The transverse-field Ising model on a polyhedron of 5 triangles, 2 quadrilaterals and 1 pentagon, at Γ = 2

With Pauli matrices on 8 sites, H = C − Γ Σ Xᵢ and C = Σ J ZᵢZⱼ over 14 bonds:
J = −1 on 1–2, 1–3, 1–8, 2–3, 2–6, 3–4, 3–5, 3–6, 4–5, 4–7, 5–6, 6–7, 6–8, 7–8
Bound the lowest energy E₀.

Bounds are rounded outwards (lower ones down, upper ones up), and the values g(b) are rounded down before they are summed. Errors come from the printed bounds.

C is least, −14, in 2 configurations, such as all up. So −14 − 8×2 = −30 ≤ E₀ ≤ −16, the energy with every X = 1. Give each site half of its bonds' energy, of size at most ½Σ|J|. Xᵢ anticommutes with that, so E₀ ≥ −6×√(2² + 1.5²) − 2×√(2² + 2.5²) ≥ −21.404.

No off-diagonal element is positive, so E₀ ≥ min Hψ/ψ over configurations, for any ψ > 0 (Barta). Take ψ = r^(C/2) with r = 0.775. If flipping site i raises C by 2bᵢ, then Hψ/ψ = Σ g(bᵢ) with g(b) = −b/2 − 2×0.775ᵇ, which is at least −3.06 at b = 5, −2.431 at 3, −2.05 at 1, −2.081 at −1, −2.797 at −3, −4.654 at −5. The worst configuration at each value of C:
C | configurations | down spins of the worst | Hψ/ψ
−14 | 2 | {} | 2g(5) + 6g(3) ≥ −20.706
−8 | 12 | {1} | g(5) + 4g(3) + 2g(1) + g(−3) ≥ −19.681
−6 | 10 | {1…6} | g(5) + 2g(3) + 3g(1) + 2g(−1) ≥ −18.234
−4 | 18 | {3} | 3g(3) + 4g(1) + g(−5) ≥ −20.147
−2 | 54 | {1,7} | 3g(3) + 2g(1) + g(−1) + 2g(−3) ≥ −19.068
0 | 58 | {1,2,3,4,6} | 2g(3) + g(1) + 4g(−1) + g(−3) ≥ −18.033
2 | 44 | {1,6} | g(3) + 3g(1) + 2g(−1) + g(−3) + g(−5) ≥ −20.194
4 | 38 | {1,2,4,5,6} | 2g(1) + 5g(−1) + g(−5) ≥ −19.159
6 | 18 | {1,2,4,6} | g(1) + 4g(−1) + 3g(−3) ≥ −18.765
8 | 2 | {1,4,6} | 5g(−1) + 2g(−3) + g(−5) ≥ −20.653
So Barta's bound is E₀ ≥ −20.706.

The eigenvector certifies −19.08058 ≤ E₀ ≤ −19.08057. It has mean X ≈ 0.68, and weight ≈ 0.38 on the 2 minima of C. Optimized Barta and Rayleigh bounds, with sizes counted after symmetry, and errors from that upper end relative to the 3.08057 that it gains below −16:
  log ψ ∝ C (1 parameter): −20.692 (52%) and −18.859 (7.2%)
  a weight per bond (8 parameters): −20.270 (39%) and −18.866 (7.0%)
  + ZᵢZⱼ at distance 2 (16 parameters): −19.566 (16%) and −19.044 (1.2%)
  + any function of each bᵢ (25 parameters): −19.201 (3.9%) and −19.0756 (0.16%)
Minimizing ⟨H⟩ subject only to ⟨O†O⟩ ≥ 0 needs no enumeration. It gives −19.473 (13%; 53 moments) with O spanned by 1 and single Paulis, −19.473 (13%; 121 moments) with bond ZZ too and −19.110 (0.96%; 740 moments, 0.5 s) with all bond strings.

The two simple lower bounds at other fields, each retuned:
Γ | anticommutation ≥ | r | Barta ≥ | E₀ ≤
0.25 | −14.15 | 0.49 | −14.20 | −14.07
1 | −16.21 | 0.653 | −15.91 | −15.20
3 | −27.94 | 0.84 | −27.18 | −25.59
10 | −81.29 | 0.9499 | −80.91 | −80.37